Ising model on the three-layer fcc(111) film, with J₁, J₁′, J₁″ and Y

The infinite three-layer fcc(111) film consists of the integer points (x, y, z) with x − y ≡ z mod 3 and z = 0, 2 (type A) or 1 (type B), with metric R² = x² + xy + y² + 2z². Each site has a spin σ = ±1, and H = Σ J σᵢσⱼ + Σ Y σᵢσⱼσₖσₗ, counting each pair once, with couplings labelled by symmetry class. Y acts on every image of the regular tetrahedron (2,−1,0), (0,0,0), (1,1,0), (1,0,1) (2/3 per site).

class | R² | example | pairs per site
1 | 3 | (0,0,0) to (1,1,0), A–A | 2
1′ | 3 | (0,0,0) to (1,0,1), A–B | 2
1″ | 3 | (1,0,1) to (0,2,1), B–B | 1

Bound the ground-state energy per site, E₀, for (J₁, J₁′, J₁″, Y) = (−4, 2, 2, −1), (−3, −1, 1, 1) and (3, −2, −2, 1).

With spatial averages C = ⟨σᵢσⱼ⟩ and U = ⟨σᵢσⱼσₖσₗ⟩, the energy per site is E = 2J₁C₁ + 2J₁′C₁′ + J₁″C₁″ + (2/3)YU. An inequality that holds in every state of a small cluster can be averaged over all the cluster's symmetry images. That makes it a linear constraint on these moments in any configuration, periodic or not. Below, a, b, c, … are the values on a cluster's sites, in order, and brackets give the classes of their pairs. Each step adds a constraint that the last optimum violates, and minimizes E again. The steps were picked from a wider search, with the final certificate known.

For (−4, 2, 2, −1), E = −8C₁ + 4C₁′ + 2C₁″ − (2/3)U. Term by term, E ≥ −44/3 at the moments (C₁, C₁′, C₁″, U) = (1, −1, −1, 1).
On the equilateral triangle a (0,0,0), b (0,−1,1), c (1,0,1) [ab, ac in class 1′; bc in 1″], ⟨(a+b+c)²⟩ = 3 + 4C₁′ + 2C₁″ ≥ 1, as the sum is odd, so L₁ = 1 + 2C₁′ + C₁″ ≥ 0. It was −2 at the last optimum; now linear programming gives E ≥ −32/3 at (1, −1, 1, 1).
On the regular tetrahedron a (2,−1,0), b (0,0,0), c (1,1,0), d (1,0,1), add these lines, whose means follow the arrows:
  −(ab + ac + bc) → −3C₁
  ad + bd + cd → 3C₁′
  −3abcd → −3U
Over 2⁴ states the least sum is −3, so L₂ = 1 − C₁ + C₁′ − U ≥ 0. It was −2; now E ≥ −10 at (1, 0, −1, 0).
On (1,0,1), (2,1,1), (0,2,1) [all pairs in class 1″], (a+b+c)² ≥ 1 gives L₃ = 1 + 3C₁″ ≥ 0. It was −2; now E ≥ −88/9 at (1, −1/3, −1/3, −1/3).
The certificate is E + 88/9 = (5/3)L₁ + (2/3)L₂ + (1/9)L₃ + (22/3)(1 − C₁), in which no term is negative. From above, a search of periodic cells suggests σ = −1 only where 3x + z ≡ 1, 4 mod 9 (9-site cell). Per cell 0 of 18, 12 of 18 and 6 of 9 pairs are antiparallel, which matches the optimum, so E₀ = −88/9.
Relative to the ordering energy (a uniformly random configuration’s energy minus this one’s), 88/9, the gap went 50%, 9.1%, 2.3%, 0, and dropping one constraint reopens it to 23% (L₁), 9.1% (L₂) or 2.3% (L₃). For general couplings the multipliers are (3J₁′ + Y)/3 on L₁, −2Y/3 on L₂, (3J₁″ − 3J₁′ − Y)/9 on L₃ and (2Y − 6J₁)/3 on (1 − C₁). Varying Y alone, the proof holds for −6 ≤ Y ≤ 0. Below −6 the structure is beaten by σ = +1 only where 3x + z ≡ 1 mod 9 (9-site cell), with moments (1, 1/3, −1/3, 1/3). Above 0 it is beaten by σ = −1 on type A and σ = +1 on type B, with moments (1, −1, 1, −1).

For (−3, −1, 1, 1), E = −6C₁ − 2C₁′ + C₁″ + (2/3)U. With L₁ to L₃, E ≥ −9 at (1, 1, −1/3, −1).
On the sites of L₁, (b+c−a)² ≥ 1 gives L₄ = 1 − 2C₁′ + C₁″ ≥ 0. It was −4/3; now E ≥ −23/3 at (1, 1, 1, −1).
On the sites of L₂, add:
  −(ab + ac + bc) → −3C₁
  −(ad + bd + cd) → −3C₁′
  3abcd → 3U
Over 2⁴ states the least sum is −3, so L₅ = 1 − C₁ − C₁′ + U ≥ 0. It was −2; now E ≥ −61/9 at (1, 1/3, −1/3, 1/3).
The certificate is E + 61/9 = (1/9)L₃ + (2/3)L₄ + (2/3)L₅ + (16/3)(1 − C₁). Take σ = +1 only where 3x + z ≡ 1 mod 9 (9-site cell). Per cell 0 of 18, 6 of 18 and 6 of 9 pairs are antiparallel, which matches the optimum, so E₀ = −61/9.
Relative to the ordering energy, 61/9, the gap went 33%, 13%, 0, and dropping one constraint reopens it to 3.3% (L₃), 13% (L₄) or 13% (L₅). The simpler choice of σ = +1 everywhere has moments (1, 1, 1, 1), so the certificate's nonzero term is L₃ = 4, and it lies (1/9)·4 = 4/9 above the lower bound.

For (3, −2, −2, 1), E = 6C₁ − 4C₁′ − 2C₁″ + (2/3)U. With L₁ to L₅, E ≥ −38/3 at (−1, 1, 1, −1).
On (0,0,0), (1,1,0), (1,0,1) [ab in 1; ac, bc in 1′], (a+b−c)² ≥ 1 gives L₆ = 1 + C₁ − 2C₁′ ≥ 0. It was −2; now E ≥ −26/3 at (−1, 0, 1, −1).
On (2,−1,0), (0,0,0), (1,1,0) [all pairs in class 1], (a+b+c)² ≥ 1 gives L₇ = 1 + 3C₁ ≥ 0. It was −2; now E ≥ −6 at (−1/3, 1/3, 1, −1).
The certificate is E + 6 = 2L₆ + (4/3)L₇ + 2(1 − C₁″) + (2/3)(1 + U). Take σ = −1 only where 3x + z ≡ 0, 2 mod 9 (9-site cell). Per cell 12 of 18, 6 of 18 and 0 of 9 pairs are antiparallel, which matches the optimum, so E₀ = −6.
Relative to the ordering energy, 6, the gap went 111%, 44%, 0, and dropping one constraint reopens it to 37% (L₆) or 44% (L₇). As C₁′ = 1/3 − (1/2)L₆ + (1/6)L₇, any configuration within ε of E₀ has 1/3 − (1/4)ε ≤ C₁′ ≤ 1/3 + (1/8)ε.

The searches whose results were kept took 0.7 s.